Sums of squares for a spin-½ chain of period two with XIX, YY and Z terms

Each cell n ∈ ℤ has two spins ½, with Pauli matrices (Xₙ, Yₙ, Zₙ) and (X′ₙ, Y′ₙ, Z′ₙ), and

H = Σₙ [−X′ₙX′ₙ₊₁ − 0.75 Y′ₙYₙ₊₁ − 0.25 Z′ₙ].

Bound the ground-state energy per cell, e, by writing H as a constant plus squares.

Bounds are rounded outwards (lower ones down, upper ones up). Gaps come from the printed numbers, unless stated otherwise.

Term by term, e ≥ −2. Anticommuting terms do better: (−X′₁X′₂ − 0.75Y′₁Y₂ − 0.25Z′₁)² = 1.625, so e ≥ −√1.625 ≥ −1.275.

A square A†A has a nonnegative mean, and a Pauli string's lies in [−1, 1]. Write ≃ for equality once summed over translates.
A = 5 − Z′₁ − 3Y′₁Y₂ − 4X′₁X′₂ has A†A = 51 − 10Z′₁ − 30Y′₁Y₂ − 40X′₁X′₂.
The summand of H is then ≃ 0.025 A†A − 1.275, so e ≥ −1.275. That does no better than the anticommuting sets.

Matrix-product states of bond dimension χ give e ≤ −1.163 (χ = 2 to 32). The best product state found has −1.15625, which puts the correlation energy at about 0.00675. Gaps to −1.163 below are fractions of that.

A semidefinite program finds the best squares built from all strings, of limited length, in a window of sites (ordered 1, 1′, 2, …), with leftover terms of H bounded by their size:

most factors | most sites spanned | window | strings | e ≥ | gap | time
1 | 1 | 4 | 13 | −1.75001 | 87× | 0.01 s
1 | 1 | 12 | 37 | −1.75001 | 87× | 0.01 s
2 | 2 | 4 | 40 | −1.275 | 17× | 0.01 s
2 | 2 | 10 | 112 | −1.204 | 607% | 0.02 s
2 | 3 | 6 | 100 | −1.223 | 889% | 0.03 s
3 | 3 | 4 | 112 | −1.275 | 17× | 0.02 s
3 | 3 | 6 | 208 | −1.206 | 637% | 0.05 s
2 | 3 | 10 | 184 | −1.202 | 578% | 0.08 s
3 | 3 | 8 | 304 | −1.192 | 430% | 0.1 s
3 | 3 | 12 | 496 | −1.186 | 341% | 0.4 s
3 | 4 | 6 | 397 | −1.206 | 637% | 0.1 s
4 | 4 | 6 | 640 | −1.206 | 637% | 0.3 s
4 | 4 | 8 | 1024 | −1.185 | 326% | 1 s

So −1.185 ≤ e ≤ −1.163. The lower bound comes from the row (4, 4, 8), by a separate certificate that is not printed. The row (3, 3, 8) falls from −1.192 to −1.202 when the squares may not use X′ₙ anywhere, −1.202 without Z′ₙYₙ₊₁, −1.201 without Y′ₙYₙ₊₁X′ₙ₊₁ and −1.193 without Y′ₙ. Dropping the identity, X′ₙX′ₙ₊₁, Y′ₙYₙ₊₁ or Z′ₙ alone widens its unrounded gap by under 1%. Other strings, which it uses no more than these, were not tested.

uncertified mean | best row's optimum | trial state
X′ₙX′ₙ₊₁ | 0.780 | 0.818
Y′ₙYₙ₊₁ | 0.485 | 0.415
Z′ₙ | 0.162 | 0.138